Four strictly correlated electrons in a harmonic wire

On a continuous line, ρ is the density of oscillator levels of unit length, occupied by 2 in n = 0 and 2 in n = 4. Pairs at distance d repel with w = 1/(d + 1). V is the least mean repulsion of any plan, a joint distribution of the four positions with density ρ.

Bounds on the repulsion are rounded outwards (lower ones down, upper ones up), but the terms of a sum to the nearest. Gaps come from the printed numbers.

Let N(x) be the mean number to the left of x. For falling, convex w, Seidl's plan is optimal (Colombo, De Pascale and Di Marino): draw t uniformly from (0, 1), and put the electrons where N(x) = t, t + 1, t + 2 and t + 3. It keeps the count in every interval as steady as whole numbers allow. Here the electrons' territories meet at x = −0.95, 0.00 and 0.95.

To bound its energy, cut t into K equal slices. Since w is convex, a pair's mean repulsion in a slice is at least w at its mean distance (Jensen), and at most the chord of w there, drawn across all distances that the positions' ranges allow (w at the least, if they are unbounded). For K = 5, with the chords from unrounded positions:
t | ranges of the positions | mean positions | repulsion ≥ | ≤
0 to 0.2 | −∞ to −2.70, −0.95 to −0.71, 0.00 to 0.13, 0.95 to 1.20 | −2.995, −0.828, 0.065, 1.068 | 0.3158 + 0.2463 + 0.1975 + 0.5283 + 0.3453 + 0.4993 ≥ 2.132 | 2.235
0.2 to 0.4 | −2.70 to −2.38, −0.71 to −0.47, 0.13 to 0.28, 1.20 to 2.00 | −2.531, −0.583, 0.203, 1.494 | 0.3392 + 0.2678 + 0.1990 + 0.5599 + 0.3250 + 0.4365 ≥ 2.127 | 2.167
0.4 to 0.6 | −2.38 to −2.00, −0.47 to −0.28, 0.28 to 0.47, 2.00 to 2.38 | −2.208, −0.367, 0.367, 2.208 | 0.3520 + 0.2797 + 0.1846 + 0.5767 + 0.2797 + 0.3520 ≥ 2.024 | 2.043
0.6 to 0.8 | −2.00 to −1.20, −0.28 to −0.13, 0.47 to 0.71, 2.38 to 2.70 | −1.494, −0.203, 0.583, 2.531 | 0.4365 + 0.3250 + 0.1990 + 0.5599 + 0.2678 + 0.3392 ≥ 2.127 | 2.167
0.8 to 1 | −1.20 to −0.95, −0.13 to 0.00, 0.71 to 0.95, 2.70 to ∞ | −1.068, −0.065, 0.828, 2.995 | 0.4993 + 0.3453 + 0.1975 + 0.5283 + 0.2463 + 0.3158 ≥ 2.132 | 2.235

Averaging over the slices, with the last upper bound standing for V in gap/V:
K | V ≥ | V ≤ | gap/V | time
1 | 2.07 | 4.10 | 96% | 0.01 s
2 | 2.09 | 2.43 | 16% | 0.02 s
5 | 2.1084 | 2.1694 | 2.9% | 0.05 s
20 | 2.1117 | 2.1181 | 0.30% | 0.2 s
100 | 2.11197 | 2.11267 | 0.033% | 0.8 s
500 | 2.112005 | 2.112101 | 0.0045% | 4 s

The dual certificate is the Kantorovich potential u, whose slope at x is the leftward force from the other electrons when one is at x. With u(−∞) = 0, uncertified and from unrounded positions:
x | ρ | N(x) | the others | u′ | u
−3 | 0.28 | 0.079 | −0.9, 0.1, 1.0 | 0.20 | 0.78
−2.5 | 0.65 | 0.318 | −0.6, 0.2, 1.5 | 0.23 | 0.89
−2 | 0.33 | 0.600 | −0.3, 0.5, 2.4 | 0.25 | 1.00
−1.5 | 0.19 | 0.673 | −0.2, 0.5, 2.5 | 0.34 | 1.15
−1 | 0.85 | 0.955 | 0.0, 0.9, 3.1 | 0.41 | 1.34
−0.5 | 0.88 | 1.369 | −2.4, 0.3, 1.9 | 0.30 | 1.50
0.5 | 0.88 | 2.631 | −1.9, −0.3, 2.4 | −0.30 | 1.50
1 | 0.85 | 3.045 | −3.1, −0.9, 0.0 | −0.41 | 1.34
1.5 | 0.19 | 3.327 | −2.5, −0.5, 0.2 | −0.34 | 1.15
2 | 0.33 | 3.400 | −2.4, −0.5, 0.3 | −0.25 | 1.00
2.5 | 0.65 | 3.682 | −1.5, −0.2, 0.6 | −0.23 | 0.89
3 | 0.28 | 3.921 | −1.0, −0.1, 0.9 | −0.20 | 0.78